# A lower bound from separate bonds, with squares for the couplings between them: one C–O π bond and one O–O σ bond of the singlet [CH]OO with its O2–O3–H5 angle at 125°

The singlet CH₂O₂ (SMILES [CH]OO, with its heavy atoms numbered from the left), with its O2–O3–H5 angle set to 125°. Bond lengths in Å: C–O2 1.24; O2–O3 1.48. We keep 4 electrons in 4 atom-centred combinations of RHF/cc-pVDZ orbitals, and freeze the other 20. They are 1 = sp(O2→O3), 2 = sp(O3→O2), 3 = p(C), 4 = p(O2). Only the Coulomb integrals (pp|qq) and the larger exchange integrals (pq|pq) are kept, and the mean field of the others is included in h.

H = Σ h_pq E_pq + ½ Σ (pq|rs) (E_pq E_rs − δ_qr E_ps), where E_pq = a†_p↑ a_q↑ + a†_p↓ a_q↓. It is defined by these rounded integrals, in units of 10 millihartree, with h_pq = h_qp and (pq|rs) = (qp|rs) = (rs|pq). Any others are zero.
h11 = −260, h22 = −190, h33 = −128, h44 = −247, h12 = −32, h34 = −16
(11|11) = 93, (11|22) = 47, (11|33) = 36, (11|44) = 77, (22|22) = 88, (22|33) = 25, (22|44) = 38, (33|33) = 63, (33|44) = 37, (44|44) = 83
(14|14) = 5

Proved bounds are rounded outwards, the gaps between them come from the printed numbers, and a number after “at most” is rounded up. Means, estimates and other approximate numbers below are rounded one at a time, so a list of them can miss its exact total in the last digit, and one that shows as zero may just be small. The bounds and gains that are used to compare choices come from unrounded coefficients, so a proof with rounded ones can differ from them. Choices that are combined are tuned again together, so their gains do not simply add.

The aim is to bound the lowest energy E of 4 electrons from below, while solving nothing larger than two orbitals. Write E12 for E_pq with p = 1 and q = 2, n1 = E11, T12 = E12 + E21, d1 = n1 (n1 − 1)/2 for double occupation, and |X|² = X†X.

An exchange integral K = (pq|pq) contributes −½ K n_p n_q − 2K S_p·S_q + K P_pq to H, where S_p is the spin in orbital p and P_pq = (E_pq² + E_qp²)/2 moves a pair. Between fragments, count its first term as part of the Coulomb repulsion.

## Choosing the fragments

Keep together pairs of orbitals that form bonds in the Hartree–Fock state, and give each fragment the number of electrons that it has there, rounded:
A: orbitals 1 and 2, joined by h12 = −32, with two electrons
B: orbitals 3 and 4, joined by h34 = −16, with two electrons
Solving each bond in the mean field of the rest gives occupations near m = (1, 1, 0.3, 1.7). The potential that these put on each orbital from the other fragments is (137.45, 72.1, 61, 112.5). Measure each fragment's excess of electrons Q, and each bond's dipole D, from them:
QA = n1 + n2 − 2, QB = n3 + n4 − 2
DA = (n1 − n2)/2, DB = (n3 − n4)/2 + 0.7

Then, with the mean field's double counting as the constant,
H = −209.55 + HA + HB + W − 10 S1·S4 + 5 P14
HA = −122.55 n1 − 117.9 n2 + 93 d1 + 88 d2 + 47 n1 n2 − 32 T12
HB = −67 n3 − 134.5 n4 + 63 d3 + 83 d4 + 37 n3 n4 − 16 T34
W = 43.375 QA QB − 25.75 QA DB + 23.75 QB DA − 25.5 DA DB

## A trial state

Each bond's lowest singlet comes from a 3 × 3 matrix. With the electrons created in the order of their orbitals, up before down, the fragments' states are close to
φA = 37|20⟩ + 50|↑↓⟩ − 50|↓↑⟩ + 35|02⟩, with ⟨HA⟩ ≈ −239.31 and ⟨DA²⟩ ≈ 0.34
φB = 6|20⟩ + 25|↑↓⟩ − 25|↓↑⟩ + 50|02⟩, with ⟨HB⟩ ≈ −201.47 and ⟨DB²⟩ ≈ 0.25
From the unrounded means, their product Φ has an energy of about −650.36. Mixing in a little of what the couplings do to it, in amounts that are tuned numerically with the whole of H, gives
ψ = (1 + 0.16 DA DB) Φ
and summing exactly over its determinants shows that E ≤ −650.75.

## A first bound

Each P_pq − 2 S_p·S_q is at least −1, as its two parts act on different occupations, so the exchange contributes at least −5. W has only cross terms, and since 2xy ≥ −x² − y², it becomes a sum of squares once enough of each Q² and D² is added. What is added is subtracted from that fragment's Hamiltonian. The amounts are tuned numerically. A Q² costs nothing so long as the fragment still prefers its own number of electrons, but a D² costs its mean value, so the tuning keeps those small.

Completing squares exactly, with the last Q eliminated, confirms that
W + 47.2 QA² + 35.1 QB² + 19.8 DA² + 21.5 DB² ≥ 0.
Subtract from each fragment's Hamiltonian all the terms that were added for it to complete squares, and also μQ, with μ = −28, which changes nothing as the Q add up to zero. Its lowest levels with each number of electrons, rounded down, are then these.

| fragment | 0 | 1 | 2 | 3 | 4 |
| --- | --- | --- | --- | --- | --- |
| A | −244.80 | −232.46 | −246.72 | −232.33 | −244.70 |
| B | −206.94 | −204.38 | −207.75 | −196.48 | −203.94 |

Adding the lowest of each gives E ≥ −209.55 − 5 − 246.72 − 207.75 = −669.02.

The lower bound is at most 18.27 below the upper bound. Evaluating each nonnegative part in ψ shows where that slack lies.

| part | slack |
| --- | --- |
| the bound on the exchange | 5.00 |
| the quadratic form | 11.46 |
| fragment A, above its lowest level | 0.81 |
| fragment B, above its lowest level | 1.00 |

## What to improve

The couplings lower the energy from Φ to ψ by only about 0.39, as they act at second order, while this bound pays for them at first order. The cure is to use squares whose large part gives zero on Φ.

With the best coefficients, better squares would gain this much (computed, not proved).

| better squares for | gain |
| --- | --- |
| the exchange | 3.12 |
| the dipoles | 11.78 |

Treat the exchange and the dipoles. Together they could gain about 15.95.

Besides rounding, two things can make a proof fall short: its tuning leaves safety margins, and it doesn't split a coupling between two fragments if either unrounded part would be under a fifth of it.

## Squares for the exchange

The spin S_p of one orbital in a bond turns the bond's singlet into its triplet. So does the anti-Hermitian spin current S_pq − S_qp, where S_pq = ½ a_p† σ a_q with σ the Pauli matrices. A combination Y of the two annihilates the singlet if, apart from its sign, the current's coefficient is the covalent amplitude divided by the sum of the ionic ones. Rounding that gives
Y1 = S1 − 0.69(S12 − S21)

For a spin S_r in another fragment, summing over components, |α Y_p + ½ τ S_r|²/α = τ S_p·S_r + α |Y_p|² + (τ²/4α) S_r², and α can grow until an excited level of p's fragment comes down to its ground state. With tuned values, and rounding up,
−10 S1·S4 + 24|Y1|² + 1.05 S4² ≥ 0

Removing a pair from orbital p, with b_p = a_p↓ a_p↑, either starts from Q > 0 in its fragment or ends at Q < −1. With brackets for the projectors on these, and e_p = 1 − n_p + d_p for an empty orbital, the squares |α b_p [Q > 0] + τ b_q|²/α + |α′ b_p† [Q < −1] + τ b_q†|²/α′ give, after rounding up,
3 P14 + 26 d1 [QA > 0] + 0.35 d4 + 13 e1 [QA < −1] + 0.7 e4 ≥ 0
2 P14 + 19 d4 [QB > 0] + 0.22 d1 + 9.4 e4 [QB < −1] + 0.43 e1 ≥ 0

## Squares for the dispersion

Give half of each product of two dipoles to each of its bonds. The terms of W with a dipole are then Σ D V, where the fields are
VA = 23.75 QB − 12.75 DB
VB = −25.75 QA − 12.75 DA
D doesn't vanish on a bond's state φ, but the anti-Hermitian current E_pq − E_qp excites φ in nearly the same way. So R = D + y (E_pq − E_qp) nearly annihilates it, when y minimizes the length of Rφ:
RA = DA − 0.36(E12 − E21), with ⟨|RA|²⟩ ≈ 0.000 in φA
RB = DB − 0.32(E34 − E43), with ⟨|RB|²⟩ ≈ 0.015 in φB
The current drops out of the cross term of the square w |R + V/2w|² = w |R|² + D V + V²/4w, because it commutes with V. That replaces D V by −V²/4w, a polarization energy, and subtracts w |R|² from the bond's Hamiltonian. So w can grow until that brings one of the bond's other levels down to φ. Tuning all the coefficients together gives w = 43.7 for A and w = 25.5 for B. What is left of W is its terms with two Q, which we call W′.

## The improved bound

Completing squares exactly, with the last Q eliminated, confirms that
W′ − VA²/174.8 − VB²/102 + 40.7 QA² + 28.9 QB² + 2.6 DA² + 1.6 DB² ≥ 0.
Subtract from each fragment's Hamiltonian all the terms that were added for it to complete squares, and also μQ, with μ = −31, which changes nothing as the Q add up to zero. Its lowest levels with each number of electrons, rounded down, are then these.

| fragment | 0 | 1 | 2 | 3 | 4 |
| --- | --- | --- | --- | --- | --- |
| A | −238.23 | −238.71 | −240.43 | −239.30 | −238.92 |
| B | −200.98 | −200.83 | −203.08 | −201.99 | −195.23 |

Adding the lowest of each gives E ≥ −209.55 − 240.43 − 203.08 = −653.06.

The lower bound is at most 2.31 below the upper bound. Evaluating each nonnegative part in ψ shows where that slack lies.

| part | slack |
| --- | --- |
| the squares for S1·S4 | 0.26 |
| the squares for P14 | 0.35 |
| the square with RA | 0.05 |
| the square with RB | 0.65 |
| the quadratic form | 0.51 |
| fragment A, above its lowest level | 0.14 |
| fragment B, above its lowest level | 0.35 |

## Result

So −653.06 ≤ E ≤ −650.75 is proved for this Hamiltonian. The window is 2.31 wide (about 23 millihartree). Diagonalizing in floating point gives E ≈ −650.84, which isn't part of the proof.

# The same method for one C–O π bond and one O–O σ bond of the singlet [CH]OO with its O2–O3–H5 angle at 180°

The singlet CH₂O₂ (SMILES [CH]OO, with its heavy atoms numbered from the left), with its O2–O3–H5 angle set to 180°. Bond lengths in Å: C–O2 1.24; O2–O3 1.48. We keep 4 electrons in 4 atom-centred combinations of RHF/cc-pVDZ orbitals, and freeze the other 20. They are 1 = p(O2→O3), 2 = sp(O3→O2), 3 = pz(C), 4 = pz(O2). Only the Coulomb integrals (pp|qq) and the larger exchange integrals (pq|pq) are kept, and the mean field of the others is included in h.

H = Σ h_pq E_pq + ½ Σ (pq|rs) (E_pq E_rs − δ_qr E_ps), where E_pq = a†_p↑ a_q↑ + a†_p↓ a_q↓. It is defined by these rounded integrals, in units of 10 millihartree, with h_pq = h_qp and (pq|rs) = (qp|rs) = (rs|pq). Any others are zero.
h11 = −237, h22 = −188, h33 = −126, h44 = −240, h12 = −32, h34 = −16
(11|11) = 86, (11|22) = 44, (11|33) = 36, (11|44) = 75, (22|22) = 82, (22|33) = 24, (22|44) = 37, (33|33) = 63, (33|44) = 37, (44|44) = 84
(14|14) = 5

The aim is to bound the lowest energy E of 4 electrons from below, while solving nothing larger than two orbitals.

## Choosing the fragments

Keep together pairs of orbitals that form bonds in the Hartree–Fock state, and give each fragment the number of electrons that it has there, rounded:
A: orbitals 1 and 2, joined by h12 = −32, with two electrons
B: orbitals 3 and 4, joined by h34 = −16, with two electrons
Solving each bond in the mean field of the rest gives occupations near m = (0.9, 1.1, 0.3, 1.7). The potential that these put on each orbital from the other fragments is (134.05, 70.1, 58.8, 105.95). Measure each fragment's excess of electrons Q, and each bond's dipole D, from them:
QA = n1 + n2 − 2, QB = n3 + n4 − 2
DA = (n1 − n2)/2 + 0.1, DB = (n3 − n4)/2 + 0.7

Then, with the mean field's double counting as the constant,
H = −197.755 + HA + HB + W − 10 S1·S4 + 5 P14
HA = −102.95 n1 − 117.9 n2 + 86 d1 + 82 d2 + 44 n1 n2 − 32 T12
HB = −67.2 n3 − 134.05 n4 + 63 d3 + 84 d4 + 37 n3 n4 − 16 T34
W = 42.375 QA QB − 24.75 QA DB + 23.75 QB DA − 23.5 DA DB

## A trial state

Each bond's lowest singlet comes from a 3 × 3 matrix. With the electrons created in the order of their orbitals, up before down, the fragments' states are close to
φA = 31|20⟩ + 50|↑↓⟩ − 50|↓↑⟩ + 44|02⟩, with ⟨HA⟩ ≈ −225.05 and ⟨DA²⟩ ≈ 0.35
φB = 6|20⟩ + 25|↑↓⟩ − 25|↓↑⟩ + 50|02⟩, with ⟨HB⟩ ≈ −200.14 and ⟨DB²⟩ ≈ 0.25
From the unrounded means, their product Φ has an energy of about −622.92. Mixing in a little of what the couplings do to it, in amounts that are tuned numerically with the whole of H, gives
ψ = (1 + 0.15 DA DB) Φ
and summing exactly over its determinants shows that E ≤ −623.26.

## A first bound

Each P_pq − 2 S_p·S_q is at least −1, as its two parts act on different occupations, so the exchange contributes at least −5.

Completing squares exactly, with the last Q eliminated, confirms that
W + 44.9 QA² + 34.6 QB² + 19.1 DA² + 20.4 DB² ≥ 0.
Subtract from each fragment's Hamiltonian all the terms that were added for it to complete squares, and also μQ, with μ = −26, which changes nothing as the Q add up to zero. Its lowest levels with each number of electrons, rounded down, are then these.

| fragment | 0 | 1 | 2 | 3 | 4 |
| --- | --- | --- | --- | --- | --- |
| A | −231.80 | −218.78 | −232.40 | −216.03 | −225.50 |
| B | −200.40 | −201.28 | −206.23 | −196.26 | −203.90 |

Adding the lowest of each gives E ≥ −197.755 − 5 − 232.4 − 206.23 = −641.385.

The lower bound is at most 18.13 below the upper bound.

| part | slack |
| --- | --- |
| the bound on the exchange | 5.00 |
| the quadratic form | 11.23 |
| fragment A, above its lowest level | 0.78 |
| fragment B, above its lowest level | 1.11 |
| rounding of the total and of the rows above | 0.01 |

## What to improve

The couplings lower the energy from Φ to ψ by only about 0.34, as they act at second order, while this bound pays for them at first order.

With the best coefficients, better squares would gain this much (computed, not proved).

| better squares for | gain |
| --- | --- |
| the exchange | 3.22 |
| the dipoles | 11.21 |

Treat the exchange and the dipoles. Together they could gain about 15.32.

## Squares for the exchange

The spin S_p of one orbital in a bond turns the bond's singlet into its triplet. So does the anti-Hermitian spin current S_pq − S_qp, where S_pq = ½ a_p† σ a_q with σ the Pauli matrices. A combination Y of the two annihilates the singlet if, apart from its sign, the current's coefficient is the covalent amplitude divided by the sum of the ionic ones. Rounding that gives
Y1 = S1 − 0.67(S12 − S21)

With tuned values, and rounding up,
−10 S1·S4 + 26|Y1|² + 0.97 S4² ≥ 0

Removing a pair from orbital p, with b_p = a_p↓ a_p↑, either starts from Q > 0 in its fragment or ends at Q < −1. With brackets for the projectors on these, and e_p = 1 − n_p + d_p for an empty orbital, the squares |α b_p [Q > 0] + τ b_q|²/α + |α′ b_p† [Q < −1] + τ b_q†|²/α′ give
3 P14 + 24 d1 [QA > 0] + 0.38 d4 + 12 e1 [QA < −1] + 0.75 e4 ≥ 0
2 P14 + 15 d4 [QB > 0] + 0.27 d1 + 12 e4 [QB < −1] + 0.34 e1 ≥ 0

## Squares for the dispersion

The terms of W with a dipole are then Σ D V, where the fields are
VA = 23.75 QB − 11.75 DB
VB = −24.75 QA − 11.75 DA
D doesn't vanish on a bond's state φ, but the anti-Hermitian current E_pq − E_qp excites φ in nearly the same way. So R = D + y (E_pq − E_qp) nearly annihilates it, when y minimizes the length of Rφ:
RA = DA − 0.37(E12 − E21), with ⟨|RA|²⟩ ≈ 0.002 in φA
RB = DB − 0.32(E34 − E43), with ⟨|RB|²⟩ ≈ 0.015 in φB
Tuning all the coefficients together gives w = 33.8 for A and w = 23.7 for B.

## The improved bound

Completing squares exactly, with the last Q eliminated, confirms that
W′ − VA²/135.2 − VB²/94.8 + 39.3 QA² + 29.9 QB² + 2.4 DA² + 1.8 DB² ≥ 0.
Subtract from each fragment's Hamiltonian all the terms that were added for it to complete squares, and also μQ, with μ = −27, which changes nothing as the Q add up to zero. Its lowest levels with each number of electrons, rounded down, are then these.

| fragment | 0 | 1 | 2 | 3 | 4 |
| --- | --- | --- | --- | --- | --- |
| A | −223.91 | −218.05 | −226.36 | −223.56 | −225.54 |
| B | −198.85 | −197.26 | −201.85 | −201.62 | −200.98 |

Adding the lowest of each gives E ≥ −197.755 − 226.36 − 201.85 = −625.965.

The lower bound is at most 2.71 below the upper bound.

| part | slack |
| --- | --- |
| the squares for S1·S4 | 0.24 |
| the squares for P14 | 0.37 |
| the square with RA | 0.11 |
| the square with RB | 0.63 |
| the quadratic form | 0.53 |
| fragment A, above its lowest level | 0.37 |
| fragment B, above its lowest level | 0.44 |
| rounding of the total and of the rows above | 0.02 |

## Result

So, rounding outwards, −625.97 ≤ E ≤ −623.26 is proved for this Hamiltonian. The window is 2.71 wide (about 27 millihartree). Diagonalizing in floating point gives E ≈ −623.37, which isn't part of the proof.